Three electrons on a sphere

Three electrons move on a continuous sphere of radius R = 8 bohr. In units of R and ħ²/mR², and with angular momenta l, H = Σ½lᵢ² + ΣV over three pairs, with V = 8/r along the chord r. E is the lowest level of symmetry ²P°.

Bounds are rounded outwards (lower ones down, upper ones up). Gaps come from the printed numbers.

Shells l = 0, 1, 2, 3, … have energies 0, 1, 3, 6, … This symmetry first occurs in the configuration s²p, and has 1, 1, 2, 3, 1, 2, 3, … multiplets at kinetic energies 1, 3, 4, 7, 8, 9, 12, … So r ≤ 2 gives E ≥ 1 + 3 × 4 = 13.

In Legendre polynomials 1/r = ΣPₖ and r = 4/3 − (4/5)P₁ − (4/21)P₂ − … By exchange symmetry and angular momentum J, that state and the first of some other symmetries have these numbers of pairs.
pair | J | ⟨1/r⟩ = ⟨P₀⟩ + ⟨P₁⟩ + … | ⟨r⟩ | ²P° | ⁴Pᵉ | ²Pᵉ | ²Sᵉ
s², symmetric | 0 | 1 | 4/3 | 1 | 0 | 0 | 0
sp, antisymmetric | 1 | 1 − 1/3 = 2/3 | 8/5 | 3/2 | 2 | 1/2 | 3/2
sp, symmetric | 1 | 1 + 1/3 = 4/3 | 16/15 | 1/2 | 0 | 3/2 | 1/2
p², antisymmetric | 1 | 1 + 0 − 1/5 = 4/5 | 48/35 | 0 | 1 | 1 | 0
p², symmetric | 0 | 1 + 0 + 2/5 = 7/5 | 44/35 | 0 | 0 | 0 | 1
For ²P°, first order is 1 + 8 × (1.0000 + 1.0000 + 0.6667), so E ≤ 22.334. Bazley's V ≥ Π(ΠV⁻¹Π)⁻¹Π, with Π projecting on this configuration, puts 1/⟨r⟩ for ⟨1/r⟩, giving 1 + 8 × (0.7500 + 0.9375 + 0.4688) ≈ 18.250, but the untouched levels start at 3, so only that much is proved.

Projecting V + c on all products under a kinetic cut leaves the others above cut − 3c. For example 1/(V + 9.1) ≈ 0.0637 − 0.0193P₁ − 0.0106P₂ − 0.00666P₃ − … Against Rayleigh–Ritz there, relative to the Coulomb shift 16.7:
cut | multiplets | c | lower | upper | gap | time
4 | 2 | 0 | 4.000 | 20.232 | 97% | 10 ms
9 | 8 | 0 | 9.000 | 17.780 | 53% | 50 ms
16 | 18 | 0 | 16.000 | 17.690 | 10% | 0.13 s
27 | 38 | 3.1 | 17.6864 | 17.6886 | 0.013% | 0.37 s
45 | 82 | 9.1 | 17.6868 | 17.6881 | 0.0078% | 1.7 s
At the last cut c = 0 would give 17.6866. Altogether 17.6868 ≤ E ≤ 17.6881. In the trial state's main configurations, the projected (and trial) state has weight 0.631 (0.630) in s²p, 0.163 (0.163) in p³, 0.148 (0.149) in spd, 0.043 (0.043) in pd² and 0.009 (0.009) in p²f, and its pairs average P₁ ≈ −0.338 (−0.338), P₂ ≈ −0.061 (−0.061) and P₃ ≈ 0.048 (0.049).

The same method encloses those other symmetries' lowest levels.
symmetry | first in | first order | lowest level | against E
⁴Pᵉ | sp² | 2 + 8 × (1.3333 + 0.8000) ≈ 19.066 | [18.00228, 18.00291] | 0.31418 to 0.31611 above
²Pᵉ | sp² | 2 + 8 × (0.3333 + 2.0000 + 0.8000) ≈ 27.066 | [20.4293, 20.4332] | 2.7412 to 2.7464 above
²Sᵉ | sp² | 2 + 8 × (1.0000 + 0.6667 + 1.4000) ≈ 26.534 | [20.4971, 20.5056] | 2.8090 to 2.8188 above